Is the CCSD density matrix that of any state? Dinitrogen trioxide (N₂O₃) with N2–O3 at 1.7 Å, (10e, 10o)

The model geometry is planar Cs, with these bond lengths in Å: N1–O1 1.16; N1–N2 1.65; N2–O2 1.18; N2–O3 1.18. Angles: O2–N2–N1 112°, O3–N2–N1 114°, O1–N1–N2 109°. Dihedral: O2–N2–N1–O1 0°. From there N2–O3 is set to 1.7 Å, the pieces moving rigidly. H is the Coulomb Hamiltonian of 10 electrons in the 10 natural orbitals of a ¹A′ CASSCF/cc-pVDZ solution, with 14 inner orbitals (13 a′, 1 a″) kept full. This finite model is defined by its integrals in double precision, and its lower bounds say nothing about the continuum.

Orbitals (Cs labels; main atomic weights):
1 (a′): σ(N2–O2); O2 2p 51%, N2 2s 35%
2 (a′): σ(N1–N2); N2 2p 35%, N1 2p 26%, N2 2s 25%
3 (a″): π(N1–O1); O1 2p 55%, N1 2p 43%
4 (a′): σ(N2–O3); O3 2p 42%, N2 2p 32%
5 (a″): mixed π; O3 2p 71%, O2 2p 14%
6 (a″): π*(N2–O2, N2–O3); N2 2p 36%, O3 2p 29%, O2 2p 24%
7 (a′): σ*(N2–O3); O3 2p 51%, N2 2p 16%, N2 2s 15%
8 (a″): π*(N1–O1); N1 2p 52%, O1 2p 37%
9 (a′): σ*(N1–N2); N2 2p 39%, N1 2p 38%
10 (a′): σ*(N2–O2); N2 2p 35%, O2 2p 33%

The determinant Φ with occupations |2222200000⟩ lies at −333.0726 hartree. E is H's lowest singlet eigenvalue, in millihartree (mEh) from there, and −E will be called the correlation energy. Which positivity conditions do the CCSD moments break, and does that take the CCSD energy below E?

Energy bounds are rounded outwards (lower ones down, upper ones up), and the Hartree–Fock, MP2, CCSD and CCSD(T) energies towards E. The bounds' gaps, and the percentages that follow, come from the printed numbers.

⟨H⟩ is linear in the one- and two-electron density matrices (the moments), so its minimum under conditions that every state obeys is a lower bound, here certified in interval arithmetic. The minimizing moments are called the optimum. With annihilators a, occupations n = a†a and their total N, ⟨B†B⟩ ≥ 0 for any linear combination B of monomials aa (D), a†a† (Q) or a†a (G). For aaa (T1) or a†aa (T2), the three-electron terms cancel in ⟨B†B + BB†⟩ ≥ 0. The moments are spin-invariant, and obey the sum rules ⟨X(N − 10)⟩ = ⟨XS_z⟩ = 0 for X = 1 or a†a.

Full CI (9,772 ¹A′ functions) gives a state Ψ with the leading weights |2222200000⟩ 0.748, |2222020000⟩ 0.069, |2221111000⟩ 0.038, |2202200200⟩ 0.030, |2220202000⟩ 0.021, |2220022000⟩ 0.0098. Ψ proves E ≤ −276.32 and is numerically exact, so a lower bound's gap to that is its own slack. MP2, CCSD (iterated from the CISD amplitudes) and CCSD(T) are floating-point values for the same H, on the restricted Hartree–Fock solution that Φ relaxes to. Its HOMO–LUMO gap is 0.49 hartree. In mEh from Φ, it lies at −58.56, MP2 at −165.34, CCSD at −260.34 and CCSD(T) at −274.13. Counted from Hartree–Fock, as is usual, the correlation energy would be only 217.76 mEh, and the shares of −E below would be 1.3 times as large.

The CCSD moments are symmetrized matrix elements between its left (Λ) and right states. They obey the sum rules and give its energy, but since the two states differ, squares need not be positive. Like the optima, they are uncertified. In this selection, n with no arrow counts both spins, and S is an orbital's spin.
rounded mean of | Ψ | CCSD | DQG+T1+T2 | DQG
n₁ | 1.985 | 1.986 | 1.984 | 1.976
n₂ | 1.946 | 1.952 | 1.943 | 1.931
n₃ | 1.900 | 1.900 | 1.899 | 1.896
n₄ | 1.850 | 1.881 | 1.840 | 1.835
n₅ | 1.748 | 1.875 | 1.743 | 1.712
n₆ | 0.253 | 0.127 | 0.258 | 0.279
n₇ | 0.148 | 0.116 | 0.158 | 0.169
n₈ | 0.097 | 0.093 | 0.098 | 0.105
n₉ | 0.057 | 0.055 | 0.060 | 0.074
n₁₀ | 0.016 | 0.015 | 0.016 | 0.022
a†₆↑a†₆↓a₅↓a₅↑ | −0.263 | −0.163 | −0.261 | −0.287
a†₈↑a†₈↓a₃↓a₃↑ | −0.191 | −0.190 | −0.190 | −0.191
a†₇↑a†₇↓a₄↓a₄↑ | −0.165 | −0.123 | −0.172 | −0.190
S₅·S₆ | −0.024 | −0.037 | −0.027 | −0.020
S₄·S₇ | −0.024 | −0.033 | −0.023 | −0.032

An eigenvalue is the least value of a condition's mean square over B with coefficients of norm 1. For the CCSD moments:
condition | eigenvalue | its operator B
D | −0.0060 | 0.97 a₆↓a₆↑ + 0.17 a₅↓a₅↑ + …
Q | −0.0057 | 0.97 a†₅↑a†₅↓ + 0.17 a†₆↑a†₆↓ + …
G | −0.018 | 0.50 a†₅↑a₆↑ + 0.50 a†₅↓a₆↓ − 0.43 a†₄↑a₇↑ − 0.43 a†₄↓a₇↓ − 0.11 n₈↑ + …
T1 | −0.0073 | 0.66 a₇↑a₅↓a₅↑ − 0.48 a₆↓a₅↑a₄↑ + 0.34 a₆↑a₅↓a₄↑ + 0.23 a₉↑a₅↓a₅↑ + 0.15 a₈↓a₅↑a₄↑ + …
T2 | −0.025 | 0.43 n₆↑a₅↑ + 0.41 a†₄↓a₇↓a₅↑ + 0.34 a†₄↑a₇↑a₅↑ − 0.28 a†₅↓a₆↓a₅↑ + 0.26 n₅↑a₆↑ + …

CCSD violates D, for example on orbitals 5 [mixed π] and 6 [π*(N2–O2, N2–O3)]. Take B₁ = a₅↓a₅↑ and B₂ = a₆↓a₆↑.
rounded mean of | Ψ | CCSD
B₁†B₁ = n₅↑n₅↓ | 0.8463 | 0.9040
B₂†B₂ = n₆↑n₆↓ | 0.0955 | 0.0261
B₁†B₂ = a†₅↑a†₅↓a₆↓a₆↑ | −0.2634 | −0.1628
In the last column the cross term's size exceeds the Cauchy–Schwarz limit √(0.9040×0.0261) = 0.1536. For B = B₁ + 5B₂, ⟨B†B⟩ = 0.9040 + 25×0.0261 − 10×0.1628 = −0.0715, against 0.5998 in Ψ.

CCSD violates Q, for example on orbitals 5 [mixed π], 6 [π*(N2–O2, N2–O3)] and 7 [σ*(N2–O3)]. Take B₁ = a†₇↑a†₇↓, B₂ = a†₆↑a†₆↓ and B₃ = a†₅↑a†₅↓.
rounded mean of | Ψ | CCSD
B₁†B₁ = (1−n₇↑)(1−n₇↓) = 1 − n₇↑ − n₇↓ + n₇↑n₇↓ | 0.8931 | 0.9061
B₂†B₂ = (1−n₆↑)(1−n₆↓) = 1 − n₆↑ − n₆↓ + n₆↑n₆↓ | 0.8423 | 0.8990
B₃†B₃ = (1−n₅↑)(1−n₅↓) = 1 − n₅↑ − n₅↓ + n₅↑n₅↓ | 0.0983 | 0.0289
B₁†B₂ = a₇↓a₇↑a†₆↑a†₆↓ = a†₆↑a†₆↓a₇↓a₇↑ | 0.0151 | 0.0147
B₁†B₃ = a₇↓a₇↑a†₅↑a†₅↓ = a†₅↑a†₅↓a₇↓a₇↑ | −0.0417 | −0.0587
B₂†B₃ = a₆↓a₆↑a†₅↑a†₅↓ = a†₅↑a†₅↓a₆↓a₆↑ | −0.2634 | −0.1628
For B = B₁ + 2B₂ + 11B₃, the last column gives ⟨B†B⟩ = 0.9061 + 4×0.8990 + 121×0.0289 + 4×0.0147 − 22×0.0587 − 44×0.1628 = −0.3968, against 3.7100 in Ψ.

CCSD violates G, for example on orbitals 4 [σ(N2–O3)], 5 [mixed π], 6 [π*(N2–O2, N2–O3)] and 7 [σ*(N2–O3)]. Take B₁ = a†₇↑a₄↓, B₂ = a†₆↑a₅↓ and B₃ = a†₅↑a₆↓.
rounded mean of | Ψ | CCSD
B₁†B₁ = n₄↓(1−n₇↑) = n₄↓ − n₄↓n₇↑ | 0.8940 | 0.9038
B₂†B₂ = n₅↓(1−n₆↑) = n₅↓ − n₅↓n₆↑ | 0.8472 | 0.9022
B₃†B₃ = (1−n₅↑)n₆↓ = n₆↓ − n₅↑n₆↓ | 0.0999 | 0.0283
B₁†B₂ = a†₄↓a₇↑a†₆↑a₅↓ = −a†₄↓a†₆↑a₇↑a₅↓ | 0.0246 | 0.0155
B₁†B₃ = a†₄↓a₇↑a†₅↑a₆↓ = −a†₄↓a†₅↑a₇↑a₆↓ | 0.0577 | 0.0531
B₂†B₃ = a†₅↓a₆↑a†₅↑a₆↓ = −a†₅↑a†₅↓a₆↓a₆↑ | 0.2634 | 0.1628
For B = B₁ + 2B₂ − 11B₃, the last column gives ⟨B†B⟩ = 0.9038 + 4×0.9022 + 121×0.0283 + 4×0.0155 − 22×0.0531 − 44×0.1628 = −0.3325, against 3.6101 in Ψ.

CCSD violates T1, for example on orbitals 4 [σ(N2–O3)], 5 [mixed π], 6 [π*(N2–O2, N2–O3)], 7 [σ*(N2–O3)] and 9 [σ*(N1–N2)]. Take B₁ = a₉↑a₇↑a₅↑ and B₂ = a₉↑a₆↑a₄↑ (braces are anticommutators).
rounded mean of | Ψ | CCSD
{B₁†, B₁} = n₅↑n₇↑n₉↑ + (1−n₅↑)(1−n₇↑)(1−n₉↑) = 1 − n₅↑ − n₇↑ − n₉↑ + n₅↑n₇↑ + n₅↑n₉↑ + n₇↑n₉↑ | 0.0972 | 0.0484
{B₂†, B₂} = n₄↑n₆↑n₉↑ + (1−n₄↑)(1−n₆↑)(1−n₉↑) | 0.0404 | 0.0358
{B₁†, B₂} = [n₉↑ + (1−n₉↑)]a†₅↑a†₇↑a₆↑a₄↑ = a†₅↑a†₇↑a₆↑a₄↑ | −0.0486 | −0.0441
In the last column the cross term's size exceeds the Cauchy–Schwarz limit √(0.0484×0.0358) = 0.0416. For B = B₁ + B₂, ⟨B†B + BB†⟩ = 0.0484 + 0.0358 − 2×0.0441 = −0.0040, against 0.0404 in Ψ.

CCSD violates T2, for example on orbitals 2 [σ(N1–N2)], 4 [σ(N2–O3)], 5 [mixed π], 6 [π*(N2–O2, N2–O3)] and 7 [σ*(N2–O3)]. Take B₁ = a†₆↓a₇↑a₅↑, B₂ = a†₅↓a₅↑a₂↑ and B₃ = a†₅↓a₅↑a₄↑.
rounded mean of | Ψ | CCSD
{B₁†, B₁} = n₅↑(1−n₆↓)n₇↑ + (1−n₅↑)n₆↓(1−n₇↑) = n₆↓ − n₅↑n₆↓ + n₅↑n₇↑ − n₆↓n₇↑ | 0.1121 | 0.0473
{B₂†, B₂} = n₂↑n₅↑(1−n₅↓) + (1−n₂↑)(1−n₅↑)n₅↓ | 0.0258 | 0.0318
{B₃†, B₃} = n₄↑n₅↑(1−n₅↓) + (1−n₄↑)(1−n₅↑)n₅↓ | 0.0134 | 0.0168
{B₁†, B₂} = −[n₅↑ + (1−n₅↑)]a†₅↓a†₇↑a₆↓a₂↑ = −a†₅↓a†₇↑a₆↓a₂↑ | 0.0037 | 0.0061
{B₁†, B₃} = −[n₅↑ + (1−n₅↑)]a†₅↓a†₇↑a₆↓a₄↑ = −a†₅↓a†₇↑a₆↓a₄↑ | 0.0240 | 0.0286
{B₂†, B₃} = [n₅↑(1−n₅↓) − (1−n₅↑)n₅↓]a†₂↑a₄↑ = (n₅↑ − n₅↓)a†₂↑a₄↑ | −0.0039 | −0.0045
For B = 2B₁ − B₂ − 3B₃, the last column gives ⟨B†B + BB†⟩ = 4×0.0473 + 0.0318 + 9×0.0168 − 4×0.0061 − 12×0.0286 − 6×0.0045 = −0.0224, against 0.2686 in Ψ.

The lower bounds L are:
conditions | L | gap over −E | seconds
DQ | −2981.45 | 979% | 1.4
DQG | −315.54 | 14% | 1.4
DQG+T1 | −294.48 | 6.6% | 3.2
DQG+T1+T2 | −280.35 | 1.5% | 34
Each comes with an identity ⟨H⟩ − L = a sum of squares, which holds for any moments that obey the sum rules. Split by condition, the certificates found give, in mEh:
certificate | moments | D | Q | G | T1 | T2 | rounding | ⟨H⟩ − L
DQ | Ψ | 1320.91 | 1384.21 | – | – | – | 0.01 | 2705.13
DQ | CCSD | 1327.38 | 1393.73 | – | – | – | 0.00 | 2721.11
DQG | Ψ | 3.61 | 5.91 | 29.68 | – | – | 0.02 | 39.22
DQG | CCSD | 3.91 | 7.83 | 43.46 | – | – | 0.00 | 55.20
DQG+T1 | Ψ | 1.10 | 1.21 | 7.53 | 8.31 | – | 0.01 | 18.16
DQG+T1 | CCSD | 1.35 | 1.95 | 21.66 | 9.17 | – | 0.01 | 34.14
DQG+T1+T2 | Ψ | 0.07 | 0.13 | 1.57 | 0.04 | 2.20 | 0.02 | 4.03
DQG+T1+T2 | CCSD | 0.39 | 0.89 | 7.59 | 0.10 | 11.04 | 0.00 | 20.01

CCSD is at least 15.98 mEh above E (about 5.8% of −E), although no state has its moments. CCSD(T) is at least 2.19 mEh above E (about 0.79% of −E). MP2 is at least 110.98 mEh above E (about 40% of −E).